Consistent marginals for the spin-½ Heisenberg two-leg ladder with ring exchange

Each cell n ∈ ℤ has spins aₙ and bₙ of length ½ (ħ = 1), and

H = Σₙ [aₙ·aₙ₊₁ + bₙ·bₙ₊₁ + 2 aₙ·bₙ + 0.5 R(aₙ, bₙ, bₙ₊₁, aₙ₊₁)],

where R is the cyclic permutation of four spins plus its inverse. Bound the ground-state energy per cell, e, by requiring a cluster's density matrix to look translation invariant.

Gaps and percentages come from the printed, rounded numbers.

On the consecutive sites a₁, b₁, a₂, b₂, a₃ (written a₁…a₃), sharing each term equally among its copies gives

K = (1/2) [a₁·a₂ + a₂·a₃ + R(a₁, b₁, b₂, a₂)] + b₁·b₂ + a₁·b₁ + a₂·b₂,

whose translates add up to H. The sectors of K begin at −2.102 for total spin ½ (5 multiplets), −1.837 for 3/2 (4) and 2 for 5/2 (1). The lowest is a root of 64λ⁴ + 240λ³ + 252λ² + 57λ − 14. So e ≥ −2.102 (bounds are verified and rounded outwards). Averaged over translations, the true state has the same reduced density matrix (marginal) on a₁b₁a₂ and a₂b₂a₃, and minimizing ⟨K⟩ under that condition raises the bound to −1.821. To see what matters, each row below requires one more operator to have the same mean on all its copies in the cluster. Each was picked for its gain and simplicity, from up to 13 tried at that step.

operator | copies' means in the previous optimal density matrix | e ≥ | part of the full gain so far
bₙ·aₙ₊₁ | 0.22, −0.10 | −1.955 | 52%
aₙ·aₙ₊₁ | 0.05, −0.54 | −1.824 | 99%

The multipliers of these conditions add terms that cancel between translates. Rounded, they give the certificate

K′ = 0.75 a₁·a₂ + 0.25 a₂·a₃ + b₁·b₂ + a₁·b₁ + a₂·b₂ + 0.5 R(a₁, b₁, b₂, a₂) + 0.75 b₁·a₂ − 0.75 b₂·a₃.

For total spin 3/2, with a₁ + b₁, a₁ + b₁ + a₂ and a₁ + b₁ + a₂ + b₂ of lengths (0, ½, 1), (1, ½, 1), (1, 3/2, 1) or (1, 3/2, 2), the matrix is [[−9/8, −√3/12, √6/3, 0], [−√3/12, −19/24, 17√2/48, √30/48], [√6/3, 17√2/48, −19/48, −5√15/48], [0, √30/48, −5√15/48, 37/16]]. The sectors of K′ begin at −1.819 for total spin ½, −1.833 for 3/2 and 2 for 5/2. So e ≥ −1.833. The last row's −1.824 uses the multipliers before rounding, and the full −1.821 uses all the conditions, in separate certificates.

On a₁…b₃, equal shares give −11/6, and equal marginals on a₁…b₂ and a₂…b₃ give −1.708.

operator | copies' means in the previous optimal density matrix | e ≥ | part of the full gain so far
aₙ·bₙ | −0.58, −0.08, −0.58 | −1.708 | 100%

Rounded, the multipliers of these conditions give

K″ = 0.5 a₁·a₂ + 0.5 a₂·a₃ + 0.5 b₁·b₂ + 0.5 b₂·b₃ + 0.5 a₁·b₁ + a₂·b₂ + 0.5 a₃·b₃ + 0.25 R(a₁, b₁, b₂, a₂) + 0.25 R(a₂, b₂, b₃, a₃).

The sectors of K″ begin at −(2 + √2)/2 ≈ −1.7071 for total spin 0, −(2 + √2)/2 ≈ −1.7071 for 1, −1.281 for 2 and 2 for 3. So e ≥ −1.708.

Matrix-product states of bond dimension χ give e ≤ −1.440 (χ = 2), −1.515 (χ = 4), −1.563 (χ = 8), −1.576 (χ = 16) and −1.579 (χ = 32). The best product state found has −1.000, so the correlation energy is about 0.579. The table's three lower bounds impose no condition, equal means for the terms of H, and equal marginals. The gap from the third to −1.579 is given relative to the correlation energy.

best cluster tried of each length | states | no condition | terms of H | marginals | gap | time
a₁…b₂ | 16 | −2 | −2 | −2 | 73% | 0.04 s
a₁…a₃ | 32 | −2.102 | −2 | −1.821 | 42% | 0.05 s
a₁…b₃ | 64 | −11/6 | −1.708 | −1.708 | 22% | 0.07 s
a₁…a₄ | 128 | −1.876 | −1.708 | −1.708 | 22% | 0.09 s
a₁…b₄ | 256 | −1.805 | −1.708 | −1.708 | 22% | 0.1 s
a₁…a₅ | 512 | −1.787 | −1.695 | −1.648 | 12% | 0.2 s
b₁…a₆ | 1024 | −1.774 | −1.687 | −1.629 | 8.6% | 0.6 s
a₁…a₆ | 2048 | −1.756 | −1.650 | −1.620 | 7.1% | 6 s

Hence −1.620 ≤ e ≤ −1.579. The lower bound comes from the marginals on a₁…a₆, by a separate certificate that is not printed. On a₁…a₆, operators outside H close 42% of the gap left at −1.650.

uncertified mean | optimum on 5 spins | on 11 | trial state
aₙ·aₙ₊₁ | −0.121 | −0.206 | −0.195
bₙ·bₙ₊₁ | −0.247 | −0.206 | −0.195
aₙ·bₙ | −0.276 | −0.285 | −0.311
R(aₙ, bₙ, bₙ₊₁, aₙ₊₁) | −1.803 | −1.275 | −1.135
bₙ·aₙ₊₁ | 0.145 | 0.117 | 0.124

The optimum has entropy 2.57 bits on a₁…a₃ but 2.63 on a₁b₁a₂, a drop that no translation-invariant state can have. On a₁…a₆ the drop is 0.55 bits.

With coefficient g on O = R(aₙ, bₙ, bₙ₊₁, aₙ₊₁), equal marginals within a₁…a₅ and freshly optimized trial states with χ ≤ 16 give:

g | e ≥ | e ≤ | product state | gap | ⟨O⟩ at the optimum | in the trial state
0.25 | −1.470 | −1.440 | −1.000 | 6.8% | 0.203 | 0.326
0.5 | −1.648 | −1.577 | −1.000 | 12% | −1.164 | −1.105
0.75 | −1.993 | −1.918 | −1.000 | 8.2% | −1.517 | −1.480
1 | −2.387 | −2.299 | −1.000 | 6.8% | −1.618 | −1.555
1.5 | −3.213 | −3.092 | −1.000 | 5.8% | −1.670 | −1.606